Moment hierarchy for the spin-1/2 Heisenberg model on the diamond-decorated face-centred cubic lattice, J = (1, 1)

Spins 1/2 sit on the infinite face-centred cubic lattice with every bond replaced by a bonded pair of sites, each joined to both its ends. Its 3D cell has 13 sites (A, B1 to B12), and B1(0,−1,0) is B1 shifted by (0,−1,0) cells. Each cell's 30 bonds form two symmetry classes:
class 1, J₁ = 1: A–B1, A–B1(0,−1,0), A–B2, A–B2(0,1,1), A–B3, A–B3(1,0,1), A–B4, A–B4(1,−1,0), A–B5, A–B5(0,0,−1), A–B6, A–B6(1,−1,0), A–B7, A–B7(−1,0,0), A–B8, A–B8(0,1,1), A–B9, A–B9(−1,0,0), A–B10, A–B10(0,0,−1), A–B11, A–B11(1,0,1), A–B12, A–B12(0,−1,0) (making a connected net)
class 2, J₂ = 1: B1–B12, B2–B8, B3–B11, B4–B6, B5–B10, B7–B9 (making dimers)
H = Σ J Sᵢ·Sⱼ counts each bond once, with ħ = 1. Bound the ground-state energy per site, e.

Bounds and proved ranges are rounded outwards (lower ends down, upper ends up). Gaps and percentages come from the printed numbers.

Let c₁, c₂ be the means of ⟨S·S⟩ over each class. Then e = (24/13)c₁ + (6/13)c₂. Adding angular momenta shows 24c₁ ≥ −13/2 on a 24-arm star and 2c₁ + c₂ ≥ −3/4 on a triangle (A, B1, B12). Multiplying by 1/26 and 6/13 and summing gives e ≥ −0.5962.

Any state bounds e from above. These repeat a unit along the given cell vectors, perhaps with commuting or disjoint gates on top, so that interval arithmetic can evaluate them on the infinite lattice.
optimized unit | repeated by | e ≤
13 unentangled spins | (1,0,0) (0,1,0) (0,0,1) | −0.3461
13 spins with 30 commuting gates exp(−iθSᶻSᶻ), one a bond, in local axes | (1,0,0) (0,1,0) (0,0,1) | −0.3830
one 16-site and five 2-site clusters | (1,0,0) (0,1,2) (0,1,0) | −0.3717
one 16-site and five 2-site clusters joined by two 4-site gates | (1,0,0) (1,−1,1) (0,1,1) | −0.3743

The matrix ⟨P†Q⟩ over any list of operators is positive semidefinite in every state. A ground state averaged over symmetries keeps its energy, so entries can be equated under translations and 96 point operations, and many vanish or coincide by spin symmetries and time reversal. Optimizing over the remaining entries, or moments, is a semidefinite program, whose dual certificate is verified in interval arithmetic. Lists are centred on A and B1, with 1 included, and reach is the sum of an operator's sites' distances from the centre, in bonds. For example, with A, B1, B2 as sites 0 to 2, the matrix's real part, summed over components, includes
P \ Q | S₀ | S₁ | S₂ | iS₀×S₁ | iS₀×S₂
S₀ | 3/4 | c₁ | c₁ | −c₁ | −c₁
S₁ | c₁ | 3/4 | ⟨S₁·S₂⟩ | c₁ | 0
S₂ | c₁ | ⟨S₁·S₂⟩ | 3/4 | 0 | c₁
iS₀×S₁ | −c₁ | c₁ | 0 | 3/8 − (1/2)c₁ | (1/2)⟨S₁·S₂⟩
iS₀×S₂ | −c₁ | 0 | c₁ | (1/2)⟨S₁·S₂⟩ | 3/8 − (1/2)c₁

rung | operators added (how many at each centre) | moments | e ≥ | relative gap to −0.3830 | uncertified c₁, c₂ | seconds
1 | Sᵢ to reach 1 (25+4) | 11 | −1.0385 | 171% | −0.75, 0.75 | <0.1
2 | Sᵢ to reach 2 (37+48) | 52 | −1.0385 | 171% | −0.75, 0.75 | <0.1
3 | Sᵢ·Sⱼ on bonds to reach 4 (60+71) | 168 | −0.5962 | 56% | −0.27, −0.21 | 0.2
4 | Sᵢ×Sⱼ on bonds to reach 4 (60+71) | 399 | −0.4975 | 30% | −0.20, −0.27 | 0.4
5 | rank-2 SᵢSⱼ on bonds to reach 4 (60+71) | 399 | −0.4955 | 29% | −0.23, −0.17 | 0.6
6 | products of spins two steps apart to reach 3 (828+267) | 1886 | −0.4480 | 17% | −0.17, −0.27 | 13
Rank 2 is the symmetric traceless part of the tensor product, and pairs two steps apart get all three products. The levels of a bond require −c₂ ≥ −0.25, but rungs 1 and 2 have −0.75 and −0.75. Rung 3 has 0.21.

Starting from rung 5's −0.4955, each group of operators is either dropped or extended by one shell, and the extensions' gains were used to choose rung 6:
operators | e ≥ if dropped | next reach (how many) | moments | e ≥ if extended
Sᵢ | −0.4985 | 3 (253+66) | 493 | −0.4955
Sᵢ·Sⱼ on bonds | −0.4975 | 5 (324+115) | 598 | −0.4955
Sᵢ×Sⱼ on bonds | −0.4985 | 5 (324+115) | 797 | −0.4955
rank-2 SᵢSⱼ on bonds | −0.4975 | 5 (324+115) | 996 | −0.4955
products of spins two steps apart | absent | 2 (828+135) | 1770 | −0.4489
Of the extensions that were run, that of products of spins two steps apart gains most, 0.0466 or 41% of that rung's gap.

Rung 6 raises the −0.5962 worked out above to −0.4480, with a separate certificate that isn't printed. So −0.4480 ≤ e ≤ −0.3830, which is 0.0369 to 0.1019 below the unentangled state's −0.3461. Minimizing and maximizing a mean under rung 5 and e ≤ −0.3830 bounds it too.
symmetry-averaged mean | rung 6, uncertified | best trial state | proved range
c₁ | −0.174 | −0.270 | −0.310 to −0.039
c₂ | −0.274 | 0.250 | ≥ −0.671
S·S on A–A(1,0,0) (2 steps) | 0.179 | not run | ≥ −0.229
S·S on A–B1(−1,0,0) (3 steps) | −0.124 | not run | −0.351 to 0.151
S·S on A–B2(1,0,0) (3 steps) | −0.130 | not run | −0.384 to 0.234

At other values of J₂, rung 5 and a state with commuting gates, its repeating unit and angles chosen afresh for each row, give these bounds, beside the rung's uncertified means:
J₂ | e ≥ | e ≤ | relative gap | c₁ | c₂ | S·S on A–A(1,0,0)
0.25 | −0.5423 | −0.4695 | 16% | −0.31 | 0.25 | 0.23
0.5 | −0.5135 | −0.4407 | 17% | −0.31 | 0.25 | 0.23
0.75 | −0.4861 | −0.4118 | 18% | −0.29 | 0.12 | 0.22
1.25 | −0.5196 | −0.4438 | 17% | −0.20 | −0.28 | 0.22
1.5 | −0.5612 | −0.5203 | 7.9% | −0.14 | −0.44 | 0.19
2 | −0.6924 | −0.6923 | 0.014% | −0.04 | −0.67 | 0.02